A particle in a floor plan of 14 rectangles

A · B C
D E F G
H I J K
L M N ·

The columns are 3, 2, 2 and 3 wide, and the rows, from the top, 2, 4, 3 and 1 high. Bound the lowest eigenvalue λ of the continuum −∇² in the lettered region, with ψ = 0 on its walls. How is the kinetic energy shared between the directions?

Bounds, including the ranges in percent, are rounded outwards (lower ones down, upper ones up). Gaps and those ranges come from the printed bounds.

Enlarging the region lowers λ, so the enclosing 10×10 box gives λ ≥ π²(1/100 + 1/100) ≥ 0.1973. Rounding it into a disc of the same area 93 also lowers it (Faber–Krahn), so λ ≥ 2.4048²π/93 ≥ 0.1953. Along a wall-to-wall chord of length ℓ, the kinetic energy is at least π²/ℓ² per unit probability. Summed over the axis-parallel chords through a point, 1/ℓ² is 1/100 + 1/100 = 1/50 in D, F, H and J; 1/100 + 1/81 = 181/8100 in G and K; 1/100 + 1/64 = 41/1600 in E and I; 1/100 + 1/49 = 149/4900 in L and N; 1/64 + 1/49 = 113/3136 in M; 1/100 + 1/25 = 1/20 in B; and no less in A and C. So λ ≥ π²/50 ≥ 0.1973.

The inscribed 10×7 rectangle DEFGHIJK gives λ ≤ 149π²/4900 ≤ 0.3002. A better trial state mixes the normalized ground states of three rectangles, each extended by zero: u₁ on DEFGHIJK (10×7, level 0.3002), u₂ on DEFHIJLMN (7×8, level 0.3557) and u₃ on BCFGJK (5×9, level 0.5167). Where they overlap, (∫uᵢuⱼ, ∫∇uᵢ·∇uⱼ) is (0.821, 0.208) for u₁u₂; (0.548, 0.121) for u₁u₃; (0.0974, −0.0969) for u₂u₃. These are rounded to the safe side, and ψ = 9u₁ + 10u₂ + 6u₃ has ∫ψ² ≥ 435.652 and ∫|∇ψ|² ≤ 117.3674, so λ ≤ 0.2695.

Hersch's method gives each shared edge its own number p, and adds p∫ψ² over that edge to the energy on one side and −p∫ψ² on the other, which changes nothing in total. Each rectangle then separates into intervals with these Robin coefficients at their ends (∞ at walls), and λ is at least the lowest rectangle's level. The table gives each interval's two coefficients and its ground state, with rounded constants and coordinates measured within the rectangle, and adds up the exact levels, each rounded down.

rectangle | x ends: ground state | y ends: ground state | level ≥
A | (∞, ∞): sin(πx/3) | (−0.97, ∞): sinh(0.923(2−y)) | 1.0966 − 0.8516 = 0.2450
B | (∞, 0.13): sin(0.860x) | (−0.8, ∞): sinh(0.713(2−y)) | 0.7402 − 0.5077 = 0.2325
C | (−0.13, ∞): sin(0.425(3−x)) | (−0.46, ∞): sin(0.243(2−y)) | 0.1802 + 0.0590 = 0.2392
D | (∞, −0.19): sin(0.363x) | (0.02, 0.97): sin(0.327(4−y) + 0.32) | 0.1316 + 0.1067 = 0.2383
E | (0.19, −0.06): cos(0.222x − 0.71) | (0.07, ∞): sin(0.433(4−y)) | 0.0492 + 0.1873 = 0.2365
F | (0.06, 0.18): cos(0.335x − 0.18) | (0.08, 0.8): sin(0.347(4−y) + 0.41) | 0.1122 + 0.1204 = 0.2326
G | (−0.18, ∞): sin(0.374(3−x)) | (0.09, 0.46): cos(0.313y − 0.28) | 0.1399 + 0.0980 = 0.2379
H | (∞, −0.24): sin(0.297x) | (0.96, −0.02): sin(0.380y + 0.38) | 0.0882 + 0.1446 = 0.2328
I | (0.24, 0.03): cos(0.346x − 0.61) | (0.93, −0.07): sin(0.339y + 0.35) | 0.1198 + 0.1150 = 0.2348
J | (−0.03, 0.31): cos(0.331x + 0.090) | (1.14, −0.08): sin(0.349y + 0.30) | 0.1096 + 0.1221 = 0.2317
K | (−0.31, ∞): sin(0.152(3−x)) | (∞, −0.09): sin(0.459y) | 0.0230 + 0.2107 = 0.2337
L | (∞, −0.19): sin(0.363x) | (∞, −0.96): sin(0.345y) | 0.1316 + 0.1190 = 0.2506
M | (0.19, −0.07): cos(0.208x − 0.74) | (∞, −0.93): sin(0.455y) | 0.0432 + 0.2070 = 0.2502
N | (0.07, ∞): sin(0.828(2−x)) | (∞, −1.14): sinh(0.657y) | 0.6849 − 0.4320 = 0.2529

Hence λ ≥ 0.2317, set by J. Subdividing tightens this. Each row below uses the optimal p on its grid for the lower bound, and Rayleigh–Ritz with piecewise biquadratic functions for the upper one. Graded parts grow as 1:3:5:… from both ends.

parts per side | numbers p | functions | lower | upper | gap/upper | time
1 | 19 | 39 | 0.2349 | 0.2474 | 5.1% | 9 ms
2 equal | 94 | 189 | 0.2391 | 0.2455 | 2.6% | 20 ms
4 equal | 412 | 825 | 0.2418 | 0.2449 | 1.3% | 40 ms
8 equal | 1720 | 3441 | 0.2433 | 0.2447 | 0.57% | 0.1 s
8 graded | 1720 | 3441 | 0.24387 | 0.24455 | 0.28% | 0.1 s
16 graded | 7024 | 14049 | 0.24432 | 0.24453 | 0.086% | 0.9 s

The certificate's 0.2317 closes 73% of the gap between the chords' 0.1973 and the upper bound 0.24453.

Let T be the ground state's kinetic energy along the x axis. Multiplying that term by t is the same as dividing lengths along the axis by √t, and the new level is at most 0.24453 + (t − 1)T.

t | lower | upper | hence
0.25 | 0.15726 | 0.15752 | T ≤ 0.117
0.64 | 0.20423 | 0.20455 | T ≤ 0.112
0.81 | 0.22332 | 0.22365 | T ≤ 0.112
1.21 | 0.26688 | 0.26723 | T ≥ 0.106
1.44 | 0.29140 | 0.29176 | T ≥ 0.106
4 | 0.55489 | 0.55531 | T ≥ 0.103

With 0.24432 ≤ λ ≤ 0.24453, T is 43% to 46% of λ along x (the best trial state has 44.6%).